Critical couplings of the finite-range well (1 − 3r²)², from Birman–Schwinger traces

In the continuum in three dimensions, H = −∇² − g v(r) (ħ = 1, mass ½), with v(r) = (1 − 3r²)² for r < 1 and v = 0 beyond. Bound states with ℓ = 3 appear at couplings g₁ < g₂ < …. Bound the first two from the sums Tₙ = Σⱼ gⱼ⁻ⁿ, then repeat for ℓ = 4 and for ℓ = 5.

Bounds are rounded outwards (lower ones down, upper ones up). Percentages come from the printed numbers.

At zero energy the radial function is r³f, with f″ + 8f′/r = −g v f and f(0) = 1. It joins 1/r⁴ at r = 1 when the Jost function D(g) = f(1) + f′(1)/7 vanishes. In f = Σ(−g)ⁿfₙ, with f₀ = 1, the step from v fₙ to fₙ₊₁ turns r^p into r^(p+2)/((p + 2)(p + 9)). With D = Σ(−g)ⁿdₙ, so that dₙ₊₁ = ∫₀¹ r v fₙ dr/7:

v f₀ = 1 − 6r² + 9r⁴
f₁ = r²/18 − 3r⁴/22 + 3r⁶/26
d₁ = 1/14 − 3/14 + 3/14 = 1/14 ≈ 0.07142857
v f₁ = r²/18 − 31r⁴/66 + 205r⁶/143 − 549r⁸/286 + 27r¹⁰/26
f₂ = r⁴/792 − 31r⁶/5148 + 41r⁸/3432 − 549r¹⁰/48620 + 9r¹²/1976
d₂ = 1/504 − 31/2772 + 205/8008 − 549/20020 + 9/728 = 23/17160 ≈ 0.001340326
v f₂ = r⁴/792 − 35r⁶/2574 + 17r⁸/286 − 513r¹⁰/3740 + 41529r¹²/230945 − 29781r¹⁴/230945 + 81r¹⁶/1976
f₃ = r⁶/61776 − 7r⁸/61776 + r¹⁰/2860 − 9r¹²/14960 + 13843r¹⁴/22632610 − 29781r¹⁶/84987760 + 9r¹⁸/98800
d₃ = 60433/4888643760 ≈ 0.00001236192
d₄ ≈ 6.971784×10⁻⁸, d₅ ≈ 2.687425×10⁻¹⁰, d₆ ≈ 7.578285×10⁻¹³

Decimals are shown rounded, and later steps use unrounded values. D is the determinant Π(1 − g/gⱼ) of a positive kernel, so T₁ = d₁, T₂ = d₁T₁ − 2d₂, and so on by Newton's identities:

T₂ = 1/196 − 23/8580 = 509/210210 ≈ 0.0024213881
T₃ = 509/2942940 − 23/240240 + 60433/1629547920 = 29633/259246260 ≈ 0.00011430445
T₄ ≈ 8.1646033×10⁻⁶ − 3.2454503×10⁻⁶ + 8.829939×10⁻⁷ − 2.788714×10⁻⁷ ≈ 5.5232755×10⁻⁶
T₅ ≈ 2.6761128×10⁻⁷, T₆ ≈ 1.2970957×10⁻⁸

Positivity means Tₙ^(−1/n) < g₁ < Tₙ₋₁/Tₙ. By Bonferroni's inequalities, the first zero of D cut off at order n is a lower bound for odd n and an upper one for even n. A validated node count gives 20.6302950 < g₁ < 20.6302951, and brackets give each printed bound's relative error, from the middle of that interval.

n | Tₙ^(−1/n) | Tₙ₋₁/Tₙ | zero at order n
1 | 14.0 (32%) | none | 14.0 (32%)
2 | 20.32 (1.5%) | 29.5 (43%) | none
3 | 20.605 (0.12%) | 21.19 (2.7%) | 20.26 (1.8%)
4 | 20.6277 (0.013%) | 20.696 (0.32%) | 20.663 (0.16%)
5 | 20.62999 (0.0015%) | 20.6392 (0.043%) | 20.6284 (0.0092%)
6 | 20.630258 (0.00018%) | 20.6316 (0.0063%) | 20.630380 (0.00041%)

Four traces also define a 2×2 Ritz problem, (T₁ − gT₂)(T₃ − gT₄) = (T₂ − gT₃)², or g² − 381.6823g + 7460.536 = 0. Its roots G₁ ≈ 20.6653 and G₂ ≈ 361.02 give g₁ ≤ 20.666, 1.8 times closer than T₃/T₄, and g₂ ≤ 362. Taking G₂⁻⁴ ≈ 5.89×10⁻¹¹ out of T₄ raises that trace's bound from 20.62770 to g₁ ≥ 20.62775, which removes 1.9% of its error. Taking G₁⁻² ≈ 0.0023416 out of T₂ gives g₂ ≥ 111, which is 20% below the node count's g₂ ≈ 139.09.

For ℓ = 4, the divisor is (p + 2)(p + 11) and D = f(1) + f′(1)/9:
v f₀ = 1 − 6r² + 9r⁴
f₁ = r²/22 − 3r⁴/26 + r⁶/10
d₁ = 1/18 − 1/6 + 1/6 = 1/18 ≈ 0.05555556
v f₁ = r²/22 − 111r⁴/286 + 859r⁶/715 − 213r⁸/130 + 9r¹⁰/10
f₂ = r⁴/1144 − 37r⁶/8580 + 859r⁸/97240 − 213r¹⁰/24700 + r¹²/280
d₂ = 1/792 − 37/5148 + 859/51480 − 71/3900 + 1/120 = 229/257400 ≈ 0.0008896659
d₃ = 311/43570800, d₄ ≈ 3.540251×10⁻⁸
T₂ = 1/324 − 229/128700 = 757/579150 ≈ 0.001307088
T₃ = 757/10424700 − 229/4633200 + 311/14523600 = 86579/1941079140 ≈ 0.00004460354
T₄ ≈ 2.4779744×10⁻⁶ − 1.1628716×10⁻⁶ + 3.965449×10⁻⁷ − 1.416101×10⁻⁷ ≈ 1.570038×10⁻⁶
Then g² − 461.2891g + 12272.34 = 0, so 28.2503 ≤ g₁ ≤ 28.347 and, from T₂, 126 ≤ g₂ ≤ 433.

For ℓ = 5, the divisor is (p + 2)(p + 13) and D = f(1) + f′(1)/11:
v f₀ = 1 − 6r² + 9r⁴
f₁ = r²/26 − r⁴/10 + 3r⁶/34
d₁ = 1/22 − 3/22 + 3/22 = 1/22 ≈ 0.04545455
v f₁ = r²/26 − 43r⁴/130 + 1143r⁶/1105 − 243r⁸/170 + 27r¹⁰/34
f₂ = r⁴/1560 − 43r⁶/13260 + 1143r⁸/167960 − 81r¹⁰/11900 + 9r¹²/3128
d₂ = 1/1144 − 43/8580 + 1143/97240 − 243/18700 + 9/1496 = 931/1458600 ≈ 0.0006382833
d₃ ≈ 4.566479×10⁻⁶, d₄ ≈ 2.036466×10⁻⁸
T₂ = 1/484 − 931/729300 = 3167/4011150 ≈ 0.0007895491
T₃ = 3167/88245300 − 931/32089200 + 855749/62466003600 ≈ 0.00002057516
T₄ ≈ 9.3523436×10⁻⁷ − 5.0395601×10⁻⁷ + 2.0756721×10⁻⁷ − 8.145863×10⁻⁸ ≈ 5.573869×10⁻⁷
Then g² − 542.8137g + 18620.69 = 0, so 36.598 ≤ g₁ ≤ 36.80 and, from T₂, 139 ≤ g₂ ≤ 507.

In these two cases node counts give g₁ ≈ 28.2580 and 36.617, and g₂ ≈ 156.36 and 174.27, so g₂/g₁ goes from 6.74 to 5.53 and 4.76. Bargmann's 1/T₁ now falls short of g₁ by 36% and 40%, and T₂^(−1/2) by 2.1% and 2.8%. Since 36.80 < 111, the first ℓ = 5 level binds before the second ℓ = 3 level.